A Delsarte–Yudin test of an eigenspace embedding of the bilinear-forms graph of 2×3 matrices over GF(2) as a ground state of 1/r on S²⁰

N = 64 classical particles lie on the unit sphere in ℝ²¹, and r is the chord between two. The energy E sums 1/r over all 2016 pairs, and E₀ is its minimum. The candidate is the vertices of the bilinear-forms graph of 2×3 matrices over GF(2), which is distance-regular with intersection array {21, 12; 1, 6}, projected on the eigenspace 5 of its adjacency matrix and normalized.

Bounds are rounded outwards (lower ones down, upper ones up). Unlike other decimals, differences from a bound (also as percentages) use its printed value.

A vertex has 21, 42 others at graph distances 1, 2. The eigenvalue equation for the inner products t_i at distance i reads 21t₁ = 5, 1 + 8t₁ + 12t₂ = 5t₁, so they are 5/21, −1/7. Their squares sum to 64/21 over all vertices, which confirms the dimension 64/(64/21) = 21.

With t = x·y = 1 − r²/2, a pair has f(t) = 1/(2 − 2t)^(1/2). The zonal polynomials of S²⁰ are P₁ = t, P₂ = (21t² − 1)/20, P₃ = (23t³ − 3t)/20, P₄ = (575t⁴ − 138t² + 3)/440, … Decimals are calculated from unrounded values, and then rounded.
t | partners n | f | P₂ | P₃ | P₄
−1/7 | 42 | 0.661438 | −1/35 | 31/1715 | 127/132055
5/21 | 21 | 0.810093 | 1/105 | −187/9261 | −0.0067620
So E/N = ½ Σ n f = 22.3962. The candidate's structure factors S_k = 1 + Σ n P_k are S₁ = 0, S₂ = 0, S₃ = 2944/2205, S₄ = 8320/9261, so it's a 2-design. Any configuration's S_k are sums of squares, and for h = Σ c_k P_k,
2E/N = 64c₀ − h(1) + Σ n (f − h) + Σ_(k≥1) c_k S_k.
A bound needs h ≤ f and c₁, c₂, … ≥ 0.

Interpolating f at its own −1/7, −1/7, 5/21, 5/21 gives Newton coefficients 0.661438, 0.289379, 0.264704, 0.279517, and h = 0.72006 + 0.388157 P₁ + 0.264776 P₂ + 0.243058 P₃. It proves E₀/N ≥ 22.233, and misses the candidate by (c₃S₃)/2 ≈ 0.16.

In an ideal 3-design, the 63 partners would have Σt = −1, Σt² = 43/21, Σt³ = −1. Gauss quadrature puts them at the roots of 441t² + 210t − 11, with weights 7, 56. The divided differences of f at −11/21, −11/21, 1/21, 1/21 are
order 0: 0.572822, 0.572822, 0.724569, 0.724569
order 1: 0.187957, 0.265557, 0.380399
order 2: 0.1358, 0.200973
order 3: 0.114053
Newton's products expand as
t + 11/21 = 11/21 + P₁
(t + 11/21)² = 142/441 + (22/21) P₁ + (20/21) P₂
(t + 11/21)²(t − 1/21) = 320/9261 + (400/1127) P₁ + (20/21) P₂ + (20/23) P₃
So h = 0.718944 + 0.370704 P₁ + 0.237955 P₂ + 0.0991765 P₃. The slack f − h = (t + 11/21)²(t − 1/21)² f⁽⁴⁾(ξ)/24 is nonnegative, like every derivative of f. Hence E₀/N ≥ (64c₀ − h(1))/2 ≈ (64 × 0.718944 − 1.42678)/2, and
22.292 ≤ E₀/N ≤ 22.397.

These bounds differ by 0.105, which is 33% of the 0.322 saved over random positions. Of the slack, 9.3% comes from t = −1/7, 26.6% from t = 5/21 and 64.1% from S₃. The candidate is not a ground state: numerical descent reaches a verified E/N ≤ 22.305, which is below the candidate's E/N by 0.0912, or 87% of the gap. So 22.292 ≤ E₀/N ≤ 22.305.

Lower degrees give 22.09 (degree 1, contacts at −0.016) and 22.24 (degree 2, contacts at −1, 0.017).